Two electrons on a 4-sphere, between two solvable couplings

Two electrons on the surface of a 4-sphere in ℝ⁵ have H = −½(∇₁² + ∇₂²) + V, with V = 35/r along the chord r, for unit radius. For a radius of 35 bohr the energy is E/1225 hartree. E is the lowest level of symmetry ¹D°, whose states are functions of r times (x₁y₂ − x₂y₁)(z₁ − z₂) + (x₁z₂ − x₂z₁)(y₁ − y₂).

Bounds are rounded outwards (lower ones down, upper ones up), and λ's fraction of the way between the solvable couplings is rounded down. Relative errors come from the printed numbers.

Write the state as f(r) times the free state with orbital momenta 1 and 2. On f, H = 7 + K + V, and means ⟨…⟩ have the weight r⁷(4 − r²)² on [0, 2]. Here Krᵏ = ¼k(k + 12) rᵏ − k(k + 6) rᵏ⁻². With V = λ/r and ε = E − 7, f = Σcₖrᵏ needs k(k + 6)cₖ = λcₖ₋₁ + [¼(k − 2)(k + 10) − ε]cₖ₋₂, with c₀ = 1.

To end at degree 5 the series needs ε = 85/4, and then c₁ = (1/7)λ, c₂ = −85/64 + (1/112)λ², c₃ = −(1747/12096)λ + (1/3024)λ³, c₄ = 969/2048 − (1643/241920)λ² + (1/120960)λ⁴, c₅ = (67471/1935360)λ − (349/1900800)λ³ + (1/6652800)λ⁵ and c₆ = −2261/65536 + (136477/139345920)λ² − (863/273715200)λ⁴ + (1/479001600)λ⁶. The largest zero of c₆, λ ≈ 33.10494, gives the nodeless ground state f ≈ 1 + 4.729r + 8.457r² + 7.216r³ + 2.960r⁴ + 0.4694r⁵.

To end at degree 6 the series needs ε = 27, and then c₁ = (1/7)λ, c₂ = −27/16 + (1/112)λ², c₃ = −(569/3024)λ + (1/3024)λ³, c₄ = 27/32 − (1109/120960)λ² + (1/120960)λ⁴, c₅ = (731/10560)λ − (1739/6652800)λ³ + (1/6652800)λ⁵, c₆ = −33/256 + (45259/19160064)λ² − (293/59875200)λ⁴ + (1/479001600)λ⁶ and c₇ = −(11129/1921920)λ + (12947/304819200)λ³ − (197/3113510400)λ⁵ + (1/43589145600)λ⁷. The largest zero of c₇, λ ≈ 42.59279, gives likewise f ≈ 1 + 6.085r + 14.51r² + 17.54r³ + 11.42r⁴ + 3.821r⁵ + 0.5159r⁶.

ε(λ) is concave, being a minimum of linear functions, and λ = 35 lies at least 0.19973 of the way from 33.10494 to 42.59279, so ε ≥ 85/4 + 0.19973 × 23/4 ≥ 22.3984. The two exact states, used as trial states, give the tangents 85/4 + 1.89506 × 0.611131 ≤ 22.4082 and 27 − 7.59279 × 0.601378 ≤ 22.4339, whose slopes are their means of 1/r.

At λ = 35 itself, take ε = 22.38, the best from a scan, and stop at degree 6, working with exact coefficients and rounding only for display:
f ≈ 1 + 5r + 9.53875r² + 8.8225r³ + 4.0520r⁴ + 0.79320r⁵ + 0.026531r⁶
(K + V − 22.38)f ≈ 0.03228r⁵ + 0.1226r⁶.
Both are positive, so Barta gives ε ≥ 22.38.
With 22.51 and degree 5:
f ≈ 1 + 5r + 9.5306r² + 8.7878r³ + 3.9939r⁴ + 0.74244r⁵
(K + V − 22.51)f ≈ −0.01469r⁴ − 0.9355r⁵.
Their signs differ everywhere, so the mean energy is lower and ε ≤ 22.51.

⟨Krᵏ⟩ = 0 and ⟨r⟩ = 640/429 give ⟨r²⟩ = 16/7, ⟨r³⟩ = 512/143, ⟨r⁴⟩ = 40/7, ⟨r⁵⟩ = 2048/221, ⟨r⁶⟩ = 320/21, ⟨r⁷⟩ = 8192/323 and ⟨r⁸⟩ = 128/3, and so on. So Barta's unrounded f has ⟨f²⟩ ≈ 10164, mean 22.38 + 0.02606291 and variance 5.068×10⁻⁵. The series ends at degree 6 with one change of sign at λ ≈ 27.59, where the second level is therefore at least 27, and it rises with λ, so Temple subtracts 5.068×10⁻⁵/(27 − 22.40606291).

Against the estimate ε ≈ 22.40605767 from 14 powers:
method | ε | relative error
chord | ≥ 22.3984 | 0.034%
series of degree 6 | ≥ 22.38 | 0.12%
Temple | ≥ 22.4060518 | 2.6×10⁻⁵%
better tangent | ≤ 22.4082 | 0.0096%
series of degree 5 | ≤ 22.51 | 0.46%
mean of Barta's f | ≤ 22.4060630 | 2.4×10⁻⁵%
Hence 29.4060518 ≤ E ≤ 29.4060630.